Rydberg blockade on a ring of 18, at detuning Δ = −1

18 atoms are numbered around a ring, and atoms up to three places apart are blockaded. No such pair may be doubly excited. In units of half the Rabi frequency, H = −Σ σˣᵢ − Δk on the allowed configurations, where k counts excited atoms and Δ = −1. Bound the lowest energy E₀.

Bounds, including those on Hψ/ψ, ⟨k⟩ and the cliques' levels, are rounded outwards (lower ones down, upper ones up). Widths come from the printed bounds.

Keeping the blockade only inside the cliques {1,2,3,4}, {5,6,7,8}, {9,10,11,12}, {13,14}, {15,16,17,18} enlarges the space, which can only lower the energy. Each clique is then a superatom whose drive grows as √size, with lowest level −(−1 + √(1 + 4×4))/2 > −1.562 and −(−1 + √(1 + 4×2))/2 = −1, so E₀ ≥ −4×1.562 − 1 = −7.248.

Off-diagonal elements are ≤ 0, so E₀ ≥ min Hψ/ψ for any ψ > 0 (Barta). The N(k) configurations with k excitations leave at most F(k) atoms free to be excited. Take ψ = 0.37ᵏ. Then Hψ/ψ (last column) is lowest for an excited set that leaves the most free:
k | N | such a set | its free atoms | F | −k/0.37 + k − 0.37F ≥
0 | 1 | {} | {1…18} | 18 | −6.66
1 | 18 | {1} | {5…15} | 11 | −5.78
2 | 99 | {1,5} | {9…15} | 7 | −6
3 | 168 | {1,5,9} | {13,14,15} | 3 | −6.22
4 | 45 | {1,5,9,13} | {} | 0 | −6.82
So this ψ gives E₀ ≥ −6.82. From above, ψ = 0.35ᵏ weights the rows by N×0.1225ᵏ ≈ 1, 2.21, 1.49, 0.309, 0.0101. The unrounded weights give ⟨k⟩ ≥ 1.2263, so E₀ ≤ −(−1 + 2/0.35)⟨k⟩ ≤ −5.78.

Now let ψ be any function of k. Barta gives E₀ ≥ −6.06 if every ratio r(k) = ψ(k+1)/ψ(k) has F(k)r(k) ≤ 6.06 + k − k/r(k−1). Rounding each down:
  r(0) = 6.06/18 → 0.3366
  r(1) = (6.06 + 1 − 1/0.3366)/11 → 0.3717
  r(2) = (6.06 + 2 − 2/0.3717)/7 → 0.3827
  r(3) = (6.06 + 3 − 3/0.3827)/3 → 0.4069
and finally 6.06 + 4 − 4/0.4069 ≈ 0.23 ≥ 0. This is a tridiagonal eigenproblem with squared off-diagonals (k+1)F(k) = 18, 22, 21, 12. Rayleigh's upper bound replaces F(k) by its mean (k+1)N(k+1)/N(k), giving 18, 2²×99/18 ≈ 22.0, 3²×168/99 ≈ 15.3, 4²×45/168 ≈ 4.29.

Barta's and Rayleigh's bounds, each optimized separately, with parameters counted after symmetry and widths relative to the 5.8024 that driving provably gains:
  ψ(k), from the two tridiagonal eigenvalues (4 parameters): [−6.0567, −5.7940], 4.5%
  × a factor per free atom (5 parameters): [−5.8341, −5.8021], 0.55%
  × pair factors at distance 2 in the blockade graph (7 parameters): [−5.8188, −5.8022], 0.29%
  eigenvector (all 331 configurations): [−5.8025, −5.8024]

Eigenvectors also give E₀ ≥ −5.5197 at Δ = −1.25 and −6.1054 at −0.75. By concavity in Δ, the ground state's ⟨k⟩ lies between 4(5.8024 − 5.5197) = 1.1308 and 4(6.1054 − 5.8024) = 1.212.